Pairing of 8 active spin-½ fermions in an evenly spaced ladder of 10-fold levels: quasi-spin bounds

The model keeps five levels at ε = 0, 1, 2, 3, 4 (in model units), with room for Ω = 5, 5, 5, 5, 5 time-reversed pairs. All 8 spin-½ fermions are paired (seniority 0). With p_j pairs in level j, and S₊ = Σ S_j₊ creating a pair in any state,
H = 2 p₂ + 4 p₃ + 6 p₄ + 8 p₅ − G S₊S₋, G = 0.4.
Bound the lowest energy E in this sector.

Bounds are rounded outwards (lower ones down, upper ones up), and the terms that go into them to the safe side. Gaps come from the printed numbers, unless stated otherwise.

The levels are quasi-spins 5/2, 5/2, 5/2, 5/2, 5/2, with S_j₊S_j₋ = p_j(Ω_j − p_j + 1). The Fermi sea p = (4, 0, 0, 0, 0) gives E ≤ 0 − 0.4·(4·2) = −3.2. The total quasi-spin is ≤ 25/2, so its Casimir gives S₊S₋ ≤ 4·22 = 88 and E ≥ 0 − 0.4·88 = −35.2. The state φ that attains 88 fills each level to 4/25, and has energy (4/25)·100 − 35.2 ≤ −19.20.

Cooper pairs as bosons. Since p_j ≥ S_j₊S_j₋/Ω_j, Cauchy–Schwarz shows that each pair has at least the energy z, for any z < 0 with G Σ Ω_j/(2ε_j − z) ≤ 1. At z = −6.782 that sum is 0.4·(5/6.782 + 5/8.782 + 5/10.782 + 5/12.782 + 5/14.782) < 1, so E ≥ 4·(−6.782) ≥ −27.13.

Cauchy–Schwarz. With weights w = 0.228, 0.227, 0.216, 0.178, 0.151 of sum 1, S₊S₋ ≤ Σ S_j₊S_j₋/w_j, so H ≥ Σ f_j(p_j) with convex f_j:
f₁ = −(0.4/0.228) p(6 − p), increments −8.77, −5.26, −1.75, 1.75, 5.26
f₂ = 2 p − (0.4/0.227) p(6 − p), increments −6.81, −3.29, 0.24, 3.76, 7.29
f₃ = 4 p − (0.4/0.216) p(6 − p), increments −5.26, −1.56, 2.15, 5.85, 9.56
f₄ = 6 p − (0.4/0.178) p(6 − p), increments −5.24, −0.74, 3.75, 8.25, 12.74
f₅ = 8 p − (0.4/0.151) p(6 − p), increments −5.25, 0.05, 5.35, 10.65, 15.95
The 4 smallest increments end at −5.26 (next: −5.25) and give p = (2, 1, 1, 0, 0), so E ≥ −14.036 − 6.811 − 5.26 + 0 + 0 ≥ −26.11.

Two-level pieces. Write H as a sum of four pieces, each with one step of the spectrum and a share of G, so that E is at least the sum of their minima. With q pairs above level k, a piece is tridiagonal in q, for two quasi-spins that Perron–Frobenius makes maximal.
k | piece | quasi-spins | q | lowest ≥
1 | 2 q − 0.128 S₊S₋ | 5/2, 10 | 0 to 4 | −5.765
2 | 2 q − 0.124 S₊S₋ | 5, 15/2 | 0 to 4 | −7.240
3 | 2 q − 0.1 S₊S₋ | 15/2, 5 | 0 to 4 | −6.720
4 | 2 q − 0.048 S₊S₋ | 10, 5/2 | 0 to 4 | −3.572
Piece 1 has diagonal (−1.024, −1.712, −1.888, −1.552, −0.704) and off-diagonal −0.128·(√160, √342, √432, √340). Shifted by 5.765, its pivots are 4.74, 3.50, 2.28, 1.10, 0.012 > 0.
Piece 2 has diagonal (−3.472, −2.836, −1.704, −0.076, 2.048) and off-diagonal −0.124·(√420, √672, √702, √480). Shifted by 7.240, its pivots are 3.77, 2.69, 1.70, 0.796, 0.016 > 0.
Piece 3 has diagonal (−4.8, −2.9, −0.6, 2.1, 5.2) and off-diagonal −0.1·(√480, √702, √672, √420). Shifted by 6.720, its pivots are 1.92, 1.32, 0.802, 0.439, 2.4 > 0.
Summing all four, E ≥ −23.30.

Barta. No off-diagonal element of H is positive, so E is at least the least local energy Hψ/ψ of any ψ > 0. With the amplitude Π x_j^p_j on each placement of the 4 pairs, Hψ/ψ = Σ 2ε_j p_j − G[4 + (Σ p_j/x_j)(Σ (Ω_j − p_j) x_j)]. For x = 1, 0.772, 0.629, 0.531, 0.459, the five lowest of the 70 fillings p and the highest are
(0, 4, 0, 0, 0): 8 − 0.4·(4 + 5.18135·13.867) ≥ −22.340
(0, 0, 4, 0, 0): 16 − 0.4·(4 + 6.35931·14.439) ≥ −22.329
(4, 0, 0, 0, 0): 0 − 0.4·(4 + 4·12.955) ≥ −22.328
(0, 0, 0, 0, 4): 32 − 0.4·(4 + 8.7146·15.119) ≥ −22.303
(0, 0, 0, 4, 0): 24 − 0.4·(4 + 7.533·14.831) ≥ −22.289
(2, 0, 0, 0, 2): 16 − 0.4·(4 + 6.3573·14.037) ≥ −21.295
So E ≥ −22.340.

The projected BCS state (S₁₊ + 0.78 S₂₊ + 0.63 S₃₊ + 0.53 S₄₊ + 0.45 S₅₊)⁴|0⟩/4! has a squared norm of about 714, the t⁴ coefficient of (1 + t)⁵ (1 + 0.6084 t)⁵ (1 + 0.3969 t)⁵ (1 + 0.2809 t)⁵ (1 + 0.2025 t)⁵. It has ⟨p⟩ ≈ 1.47, 0.987, 0.680, 0.496, 0.365 and, from unrounded values, Σ 2ε_j⟨p_j⟩ ≤ 10.59456 and ⟨S₊S₋⟩ ≥ 81.34719, so E ≤ 10.59456 − 0.4·81.34719 ≤ −21.9443. Barta's least and greatest local energies Hψ/ψ for a converged ψ > 0 (70 components, 10 ms) give −21.9456 ≤ E ≤ −21.9455, with ⟨p⟩ ≈ 1.47, 0.989, 0.685, 0.493, 0.367. That upper bound is a gain of 18.7455 on the sea, of which this projected state misses 0.0064%.

The column G = 0.4 gives the gap from each lower bound above to −21.9455, as a share of that gain. The other two use their own gains, and retuned, unrounded bounds.
method | G = 0.1 | G = 0.4 | G = 1.6 | time
Casimir | 826% | 71% | 14% | <1 ms
bosons | 199% | 28% | 9.3% | 90 ms
Cauchy–Schwarz | 21% | 22% | 17% | 40 ms
two-level pieces | 120% | 7.2% | 0.36% | 40 ms
Barta | 60% | 2.1% | 0.088% | 20 ms